Bounds on ground-state correlations in the attractive Hubbard model on the chain of edge-sharing hexagons at n = 1

Spin-½ electrons move on an infinite one-dimensional lattice with sites A, B, C and D in each cell. Each cell's bonds, with the far end's cell offset in brackets, are of two types:
  α (legs): A–B, C–D, B–A(1), D–C(1), with t = 1
  β (rungs): A–C, with t = 1.5
Coordination numbers are 3 for A and C, and 2 for B and D.

  H = −Σ_bonds t T_ij + Σ_sites (U/2) q_i²,

with T_ij = Σ_σ (c†_iσ c_jσ + h.c.) and q_i = n_i − 1. Here U = −3. There is n = 1 electron per site, and e is the ground-state energy per site. What can be proved about ⟨q(B0)²⟩ and ⟨T(A0,C0)⟩ and about other local means, in any ground state averaged over the translations and point symmetries of H? Sites are named by position, so B1 is site B of cell 1.

Bounds and proved ranges are rounded outwards (lower ends down, upper ends up). Percentages and ratios come from the printed numbers.

Averaging also over spin rotations and the particle–hole symmetry changes none of the means bounded here. The state's expectation values (moments) have the given density, and obey four more kinds of constraint. Minimizing and maximizing a mean over all symmetric moments that do so is a semidefinite program, whose dual certifies the range.

Positivity: ⟨O†O⟩ ≥ 0 for every O on one bond, and for all linear combinations of the following. Operators are taken from windows: those of radius 0 to 3, counted in bonds, around the sites A0 B0 hold 2, 5, 10 and 14 sites. The largest supplies c_i; b_i. That of radius 2 supplies S_i; {n_i, n_i²}; c_i c_i; c†_i c_j; c_i c_j; q_i c_j; S_i c_j; c†_i c_j c_j. Here a pair i, j is a bond; b_iσ = (2n_i,−σ − 1)c_iσ; S is the spin. Adjoints and all spin components are included. Positivity is also imposed for all O on the sites A0 B0 C0 D0. These involve 790 moments and give e ≥ −2.4724.

Energy: a ground state lies below every trial state. Uncorrelated sites, filled at random so as to minimize just the on-site terms, have energy −1.5. A Hartree–Fock state (densities that differ by up to 1.33 on equivalent sites) gives e ≤ −2.3483. Matrix-product states of bond dimension 16, 40 and 100 give e ≤ −2.4117, −2.4283 and −2.4305. So the moments' energy is held below −2.4305.

Stationarity: ⟨[H, O]⟩ = 0 for every number-conserving O. A search among O of low degree gave 23 independent equations with no new moments, raising the bound to −2.4689. Examples follow. We write P_ij = c†_i↑ c†_i↓ c_j↓ c_j↑ + h.c., X_ij = Σ_σ (c†_iσ c_jσ + h.c.)(n_i,−σ − ½), Y_ij = Σ_σ (c†_iσ c_jσ + h.c.)(n_i,−σ − n_j,−σ)², S_ij = ½ c†_i σ c_j + h.c. (σ being the Pauli matrices) and R_kij = c†_k↑ c†_k↓ (c_i↓ c_j↑ + c_j↓ c_i↑) + h.c.
O = Σ_σ (n_i,−σ − ½) c†_iσ c_jσ − h.c., with i = B1, j = A1, gives after merging equivalent terms
  −1 + 2⟨q(B1)²⟩ − ⟨q(A1) q(B1)⟩ + 4⟨S(A1)·S(B1)⟩ + 2⟨P(A1,B1)⟩ − 1.5⟨Y(A1,B1)⟩ + 1.5⟨X(B1,C1)⟩ + ⟨X(B0,B1)⟩ − 0.5⟨q(B1) T(A1,A2)⟩ + 2⟨S(B1)·S(A1,A2)⟩ + ⟨R(B1,A1,A2)⟩ = 0.
From the best trial state's unrounded means these terms are about −1.000, 1.502, 0.248, −0.256, 0.496, −1.013, −0.083, −0.060, 0.151, −0.284 and 0.302, with sum 0.003. Without stationarity, the moments found at the lowest and highest ⟨q(B0)²⟩ make it −0.69 and 0.73.
O = Σ_σ (n_i,−σ − ½) c†_iσ c_jσ − h.c., with i = A1, j = B1, gives after merging equivalent terms
  −1 + 2⟨q(A1)²⟩ − ⟨q(A1) q(B1)⟩ + 4⟨S(A1)·S(B1)⟩ + 2⟨P(A1,B1)⟩ − 1.5⟨Y(A1,B1)⟩ + ⟨X(A1,A2)⟩ − 0.75⟨q(A1) T(B1,C1)⟩ + 3⟨S(A1)·S(B1,C1)⟩ + 1.5⟨R(A1,B1,C1)⟩ − 0.5⟨q(A1) T(B0,B1)⟩ + 2⟨S(A1)·S(B0,B1)⟩ + ⟨R(A1,B0,B1)⟩ = 0.
From the best trial state's unrounded means these terms are about −1.00000, 1.28546, 0.24779, −0.25580, 0.49552, −1.01282, −0.00038, 0.23162, −0.52965, 0.46325, 0.11910, −0.27964 and 0.23824, with sum 0.00269. Without stationarity, the moments found at the lowest and highest ⟨q(B0)²⟩ make it −0.25 and 0.47.
O = Σ_σ (n_i,−σ − ½) c†_iσ c_jσ − h.c., with i = C0, j = A0, gives after merging equivalent terms
  −1.5 + 3⟨q(A0)²⟩ − 1.5⟨q(A0) q(C0)⟩ + 6⟨S(A0)·S(C0)⟩ + 3⟨P(A0,C0)⟩ − 1.5⟨Y(A0,C0)⟩ + 2⟨X(A0,D0)⟩ − ⟨q(C0) T(A0,D0)⟩ + 4⟨S(C0)·S(A0,D0)⟩ + 2⟨R(C0,A0,D0)⟩ = 0.
From the best trial state's unrounded means these terms are about −1.50, 1.93, 0.42, −0.59, 0.83, −1.27, −0.04, 0.31, −0.71 and 0.62, which cancel to two decimals. Without stationarity, the moments found at the lowest and highest ⟨q(B0)²⟩ make it 0.01 and 0.11.

Stability: the state is a ground state of H − μN for some chemical potential μ, so ⟨O†[H − μN, O]⟩ ≥ 0. This is imposed for linear combinations of one-site operators from the window of radius 2. Particle–hole symmetry allows μ = 0, so they may add or remove particles. For Hermitian O it is the sum rule ⟨[O, [H, O]]⟩ ≥ 0:
  O = q(B0) gives 2⟨T(A0,B0)⟩ ≥ 0.

The table has the proved ranges as constraints are added, and then as some are weakened again.
constraints | ⟨q(B0)²⟩ | ⟨T(A0,C0)⟩ | seconds
single bonds and energy | 0.154 to 0.983 | −1.215 to 2.000 | <0.1
positivity and energy | 0.641 to 0.864 | 0.677 to 1.485 | 4
+ stationarity | 0.684 to 0.812 | 0.831 to 1.289 | 4
+ stability | 0.684 to 0.812 | 0.831 to 1.289 | 4
all four, with the mean-field ceiling −2.3483 | 0.614 to 0.861 | 0.563 to 1.485 | 4
no energy ceiling | 0.614 to 0.937 | 0.340 to 1.691 | 4
no energy ceiling and no stability | 0.000 to 1.000 | −1.820 to 1.820 | 3
For ⟨q(B0)²⟩, stationarity narrows the range by 43%. With no ceiling it is 2.5 times as wide, and there stability cuts 68% of the range. For ⟨T(A0,C0)⟩, stationarity narrows the range by 43%. With no ceiling it is 2.9 times as wide, and there stability cuts 63% of the range.

With all constraints, the proved ranges are these, beside uncertified values.
mean | bonds apart | proved range | best trial state | mean field
⟨q(B0)²⟩ | 0 | 0.684 to 0.812 | 0.751 | 0.721
⟨q(A0)²⟩ | 0 | 0.589 to 0.699 | 0.643 | 0.566
⟨T(A0,C0)⟩ | 1 | 0.831 to 1.289 | 1.157 | 1.215
⟨T(A0,B0)⟩ | 1 | 0.856 to 1.095 | 0.951 | 0.927
⟨S(A0)·S(C0)⟩ | 1 | −0.133 to −0.051 | −0.098 | −0.139
⟨S(A0)·S(B0)⟩ | 1 | −0.092 to −0.049 | −0.064 | −0.081
⟨S(A0)·S(A1)⟩ | 2 | −0.072 to 0.055 | −0.004 | −0.00005
⟨S(A0)·S(D0)⟩ | 2 | −0.050 to 0.028 | −0.008 | −0.004
⟨S(B0)·S(B1)⟩ | 2 | −0.074 to 0.058 | −0.007 | −0.008
⟨q(A0) q(C0)⟩ | 1 | −0.467 to 0.041 | −0.277 | −0.316
⟨q(A0) q(B0)⟩ | 1 | −0.482 to −0.071 | −0.248 | −0.349
⟨q(A0) q(A1)⟩ | 2 | −0.274 to 0.321 | 0.030 | 0.131
⟨q(A0) q(D0)⟩ | 2 | −0.286 to 0.374 | 0.076 | 0.235
⟨q(B0) q(B1)⟩ | 2 | −0.512 to 0.582 | 0.091 | 0.432
⟨P(A0,C0)⟩ | 1 | 0.009 to 0.416 | 0.277 | 0.185
⟨P(A0,B0)⟩ | 1 | 0.115 to 0.411 | 0.248 | 0.108

The sign of the spin correlation is antiferromagnetic for ⟨S(A0)·S(C0)⟩ and ⟨S(A0)·S(B0)⟩, and left open for ⟨S(A0)·S(A1)⟩, ⟨S(A0)·S(D0)⟩ and ⟨S(B0)·S(B1)⟩. The ranges exclude the mean-field value of ⟨q(A0)²⟩, ⟨S(A0)·S(C0)⟩ and ⟨P(A0,B0)⟩. The energy itself is known to 4.1% of the 0.9305 gained over the uncorrelated sites: −2.4689 ≤ e ≤ −2.4305.